How low can the lattice energy of rigid-ion La₂Ti₂O₇ be, over all crystal structures?

Ions are modelled as classical hard spheres with central point charges: La³⁺ of radius 1.15 Å, Ti⁴⁺ of radius 0.6 Å and O²⁻ of radius 1.4 Å. Two ions that don't overlap have the energy Z_i Z_j/r, with r in Å, so the unit is e²/(4πε₀ Å), about 14.4 eV. The radii only define a model, which needn't reproduce a real compound. Bound E₀, the infimum of the Ewald energy per formula unit over all periodic arrangements with the composition La₂Ti₂O₇, at any density and with any cell.

Bounds are rounded outwards (lower ones down, upper ones up), and the separate crystals' energies up. Gaps come from the printed bounds, as does the final percentage saved, which is rounded up.

Onsager spreads each charge over its ion's surface. By Newton's theorem no pair energy changes, and the total with the self-energies Z²/(2R) is a nonnegative field energy. So E₀ ≥ −(18/1.15 + 32/0.6 + 28/1.4)/2 ≈ −(15.6522 + 53.3333 + 20)/2 ≥ −44.5. Shells of like sign may overlap, since that only lowers their repulsion. So the cations' shells can grow by δ if the anions' shrink by δ. The best δ solves 18/(1.15 + δ)² + 32/(0.6 + δ)² = 28/(1.4 − δ)², and δ = 0.49 gives E₀ ≥ −(18/1.64 + 32/1.09 + 28/0.91)/2 ≈ −(10.9756 + 29.3578 + 30.7692)/2 ≥ −35.56.

The contact distances are La–La 2.3, La–Ti 1.75, La–O 2.55, Ti–Ti 1.2, Ti–O 2, O–O 2.8, and the radius ratios are 0.82 and 0.43. Each structure type (or its antitype) below has its free parameters tuned within a range and is shrunk until ions touch. Only the nearest shells are listed.
type | O around La | O around Ti | touching, to 0.5% | volume (Å³) | E, at most
pyrochlore | 2 at 2.55, 6 at 3.08 | 6 at 2.19, 6 at 4.17 | La–O | 204 | −26.70
The first is Fd-3m (origin choice 1) with a = 11.78, La at (5/8, 5/8, 5/8), Ti at (1/8, 1/8, 1/8), O at (0.182, 0, 0) and (1/2, 1/2, 1/2). Separate crystals, La₂O₃ (corundum type, −9.81) + 2 TiO₂ (rutile type, −9.53 each), give −28.87, which is lower.
The pyrochlore type lies 8.86 above the better smearing bound. No shells overlap in it, so all of that is field energy.

More generally, replace each pair energy by a smooth h_ij(r) that is no larger beyond contact. If the matrix of Fourier transforms ĥ_ij(k) is positive semidefinite, the sum of h over all pairs and self-pairs is a sum of squares over k, so E₀ ≥ −[2h_LaLa(0) + 2h_TiTi(0) + 7h_OO(0)]/2. A semidefinite program takes h_ij as a Gaussian-smoothed pair energy plus a polynomial in r² times a Gaussian, and interval arithmetic verifies it. Its dual is the relaxed optimum, a set of neighbour shells (uncertified, and counted only above 0.02 neighbours) that no crystal need have. Gaps are relative to the best lattice energy found.
method | O touching La | O touching Ti | h_LaLa(0), h_TiTi(0), h_OO(0) | lower bound | gap | seconds (per Gaussian width)
ionic radii | – | – | 7.826, 26.667, 2.857 | −44.5 | 54% | –
shifted radii | – | – | 5.488, 14.679, 4.396 | −35.56 | 23% | –
degree 3 | 6.06 | 9.67 | 4.605, 11.221, 4.506 | −31.60 | 9.5% | 1.3
degree 7 | 5.35 | 8.74 | 4.457, 10.956, 4.375 | −30.73 | 6.4% | 1.7
degree 15 | 5.63 | 8.48 | 4.468, 10.986, 4.339 | −30.65 | 6.2% | 2.4
degree 23 | 5.63 | 8.47 | 4.468, 10.985, 4.339 | −30.64 | 6.1% | 7.7
So −30.64 ≤ E₀ ≤ −28.87.

nearest shells | relaxed optimum | pyrochlore type
La around La | 0.093 at 4.30, 9.87 at 6.49 | 6 at 4.16, 12 at 7.21
Ti around La | 7.28 at 3.75, 8.78 at 5.92 | 6 at 4.16, 6 at 5.89
O around La | 5.63 at 2.55, 8.7 at 4.18 | 2 at 2.55, 6 at 3.08
Ti around Ti | 9.27 at 3.20, 0.6 at 3.93 | 6 at 4.16, 12 at 7.21
O around Ti | 8.47 at 2.00, 15.6 at 3.58 | 6 at 2.19, 6 at 4.17
O around O | 11.9 at 2.80, 11 at 4.24 | 3.43 at 3.03, 3.43 at 3.15
Without the hard cores between like charges, the bound falls to −31.82, and the optimum has O–O pairs at 2.41.

So forming La₂Ti₂O₇ from the separate crystals above can save at most 6.2% of their lattice energy.